A correlation in the repulsive lattice gas on the bilayer Lieb lattice with two types of bond

The infinite bilayer Lieb lattice has sites A to F in each cell (x,y). With a bare letter meaning cell 0, the bonds of type 1 are the translates of A–C, A–C(−1,0), A–E, A–E(0,−1), B–D, B–D(−1,0), B–F, B–F(0,−1), C–D and E–F; those of type 2 are the translates of A–B. Each site holds n = 0 or 1 particles. The Boltzmann weight has a factor (1/4)^(nᵢnⱼ) for each bond of type 1 and (2/3)^(nᵢnⱼ) for each bond of type 2. Bound ⟨nᵢnⱼ⟩ on sites A and E, averaged over the lattice's symmetries, in any periodic Gibbs state.

Bounds are rounded outwards (lower ones down, upper ones up), and the gaps between them come from the printed numbers.

Averaging over lattice symmetries keeps a state Gibbs. In a Gibbs state any finite set of free sites has Boltzmann probabilities given its boundary (the Dobrushin–Lanford–Ruelle equations), but the boundary's distribution is unknown. So any quantity's average lies between its least and greatest conditional mean, and terms that average to zero by symmetry may be added to it first. The tables give these conditional means, with one boundary state for each distinct row of means, and in each ⟨X⟩ is the wanted average.

Let site 0 = A be free, with the boundary 1 = C, 2 = C(−1,0), 3 = E, 4 = E(0,−1), 5 = B. Take X = (n₀n₁ + n₀n₂ + n₀n₃ + n₀n₄)/4, Y = n₀ and V = n₅. By symmetry ⟨Y⟩ = ⟨V⟩.
boundary | odds 0:1 | X | Y | V | X − (1/73)(Y − V)
00000 | 1:1 | 0 | 1/2 | 0 | −0.007
00001 | 3:2 | 0 | 2/5 | 1 | 0.008
00010 | 4:1 | 1/20 | 1/5 | 0 | 0.047
00011 | 6:1 | 1/28 | 1/7 | 1 | 97/2044
00110 | 16:1 | 1/34 | 1/17 | 0 | 0.029
00111 | 24:1 | 1/50 | 1/25 | 1 | 0.033
01110 | 64:1 | 3/260 | 1/65 | 0 | 0.011
01111 | 96:1 | 3/388 | 1/97 | 1 | 0.021
11110 | 256:1 | 1/257 | 1/257 | 0 | 0.004
11111 | 384:1 | 1/385 | 1/385 | 1 | 0.016
X is least at 00000 and 00001, so ⟨X⟩ ≥ 0. X − (1/73)(Y − V) is greatest at 00011, so ⟨X⟩ ≤ 97/2044.

Let sites 0 = C(−1,0) and 1 = A be free, with the boundary 2 = A(−1,0), 3 = D(−1,0), 4 = C, 5 = E, 6 = E(0,−1), 7 = B. Take X = n₀n₁, Y = n₀, V = (n₃ + n₄ + n₅ + n₆)/4 and W = n₀n₂. By symmetry ⟨Y⟩ = ⟨V⟩ and ⟨X⟩ = ⟨W⟩.
boundary | odds 00:01:10:11 | X | Y | V | W | X − (1/16)(Y − V) + (1/29)(X − W) | X − (1/22)(Y − V) − (4/33)(X − W)
000000 | 4:4:4:1 | 1/13 | 5/13 | 0 | 0 | 0.056 | 43/858
000001 | 6:4:6:1 | 1/17 | 7/17 | 0 | 0 | 0.035 | 0.033
000010 | 16:4:16:1 | 1/37 | 17/37 | 1/4 | 0 | 0.015 | 0.014
000011 | 24:4:24:1 | 1/53 | 25/53 | 1/4 | 0 | 0.006 | 0.007
000110 | 64:4:64:1 | 1/133 | 65/133 | 1/2 | 0 | 0.008 | 0.007
000111 | 96:4:96:1 | 1/197 | 97/197 | 1/2 | 0 | 0.006 | 0.005
001110 | 256:4:256:1 | 1/517 | 257/517 | 3/4 | 0 | 0.018 | 0.013
001111 | 384:4:384:1 | 1/773 | 385/773 | 3/4 | 0 | 0.017 | 0.013
010000 | 16:16:4:1 | 1/37 | 5/37 | 1/4 | 0 | 0.035 | 0.029
010001 | 24:16:6:1 | 1/47 | 7/47 | 1/4 | 0 | 0.028 | 0.023
010010 | 64:16:16:1 | 1/97 | 17/97 | 1/2 | 0 | 0.031 | 0.024
010011 | 96:16:24:1 | 1/137 | 25/137 | 1/2 | 0 | 0.027 | 0.021
010110 | 256:16:64:1 | 1/337 | 65/337 | 3/4 | 0 | 0.038 | 0.028
010111 | 384:16:96:1 | 1/497 | 97/497 | 3/4 | 0 | 0.037 | 0.027
011110 | 1024:16:256:1 | 1/1297 | 0.198 | 1 | 0 | 0.051 | 0.037
011111 | 1536:16:384:1 | 1/1937 | 0.199 | 1 | 0 | 0.051 | 0.037
100000 | 16:16:4:1 | 1/37 | 5/37 | 0 | 5/37 | 0.015 | 0.034
100001 | 24:16:6:1 | 1/47 | 7/47 | 0 | 7/47 | 0.008 | 0.030
100010 | 64:16:16:1 | 1/97 | 17/97 | 1/4 | 17/97 | 0.009 | 0.034
100011 | 96:16:24:1 | 1/137 | 25/137 | 1/4 | 25/137 | 0.00548 | 0.032
100110 | 256:16:64:1 | 1/337 | 65/337 | 1/2 | 65/337 | 0.016 | 0.040
100111 | 384:16:96:1 | 1/497 | 97/497 | 1/2 | 97/497 | 0.014 | 0.039
101110 | 1024:16:256:1 | 1/1297 | 0.198 | 3/4 | 0.198 | 0.028 | 0.050
101111 | 1536:16:384:1 | 1/1937 | 0.199 | 3/4 | 0.199 | 0.028 | 0.050
110000 | 64:64:4:1 | 1/133 | 5/133 | 1/4 | 5/133 | 0.020 | 0.021
110001 | 96:64:6:1 | 1/167 | 7/167 | 1/4 | 7/167 | 0.018 | 0.020
110010 | 256:64:16:1 | 1/337 | 17/337 | 1/2 | 17/337 | 0.029 | 0.029
110011 | 384:64:24:1 | 1/473 | 25/473 | 1/2 | 25/473 | 0.028 | 0.029
110110 | 1024:64:64:1 | 1/1153 | 65/1153 | 3/4 | 65/1153 | 0.042 | 0.039
110111 | 1536:64:96:1 | 1/1697 | 97/1697 | 3/4 | 97/1697 | 0.042 | 0.039
111110 | 4096:64:256:1 | 1/4417 | 0.058 | 1 | 0.058 | 0.057 | 0.050
111111 | 6144:64:384:1 | 1/6593 | 0.058 | 1 | 0.058 | 0.057 | 0.050
X − (1/16)(Y − V) + (1/29)(X − W) is least at 100011, so ⟨X⟩ ≥ 0.0054. X − (1/22)(Y − V) − (4/33)(X − W) is greatest at 000000, so ⟨X⟩ ≤ 43/858.

Using every such identity gives a linear program for the boundary states' probabilities. Each row below adds one set of free sites, which replaces any that it contains. Gaps are relative to |⟨nᵢnⱼ⟩|, which is 0.0247 at the last row's midpoint.
region added | unknowns | ⟨nᵢnⱼ⟩ ≥ | ⟨nᵢnⱼ⟩ ≤ | gap | time
each single site | 18 | 0.004 | 0.038 | 138% | 0.01 s
C, D | 19 | 0.010 | 0.036 | 105% | 0.01 s
C(−1,0), A | 55 | 0.0211 | 0.0299 | 36% | 0.02 s
A, B | 89 | 0.0212 | 0.0295 | 34% | 0.03 s
C(−1,0), D(−1,0), A | 82 | 0.0216 | 0.0284 | 28% | 0.03 s
C(−1,0), A, C | 142 | 0.0221 | 0.0280 | 24% | 0.05 s
C(−1,0), D(−1,0), A, C | 130 | 0.0228 | 0.0279 | 21% | 0.04 s
C(−1,0), D(−1,0), A, C, D | 94 | 0.0229 | 0.0279 | 20% | 0.04 s
C(−1,0), D(−1,0), A, B, C, D | 58 | 0.0229 | 0.0279 | 20% | 0.04 s
E(0,−1), C(−1,0), D(−1,0), A, B, C, D | 160 | 0.0232 | 0.0262 | 12% | 0.3 s

In row 9, the range is [0.0022, 0.0435] from one region and its own symmetries alone, [0.0196, 0.0333] with identities between single sites and [0.0222, 0.0281] with those between pairs. With the weight (1/4)^(nᵢnⱼ) changed to w^(nᵢnⱼ), row 9 gives [0.0070, 0.0099] at w = 1/10, [0.0132, 0.0173] at w = 1/6, [0.0458, 0.0509] at w = 2/5 and [0.0886, 0.0920] at w = 3/5.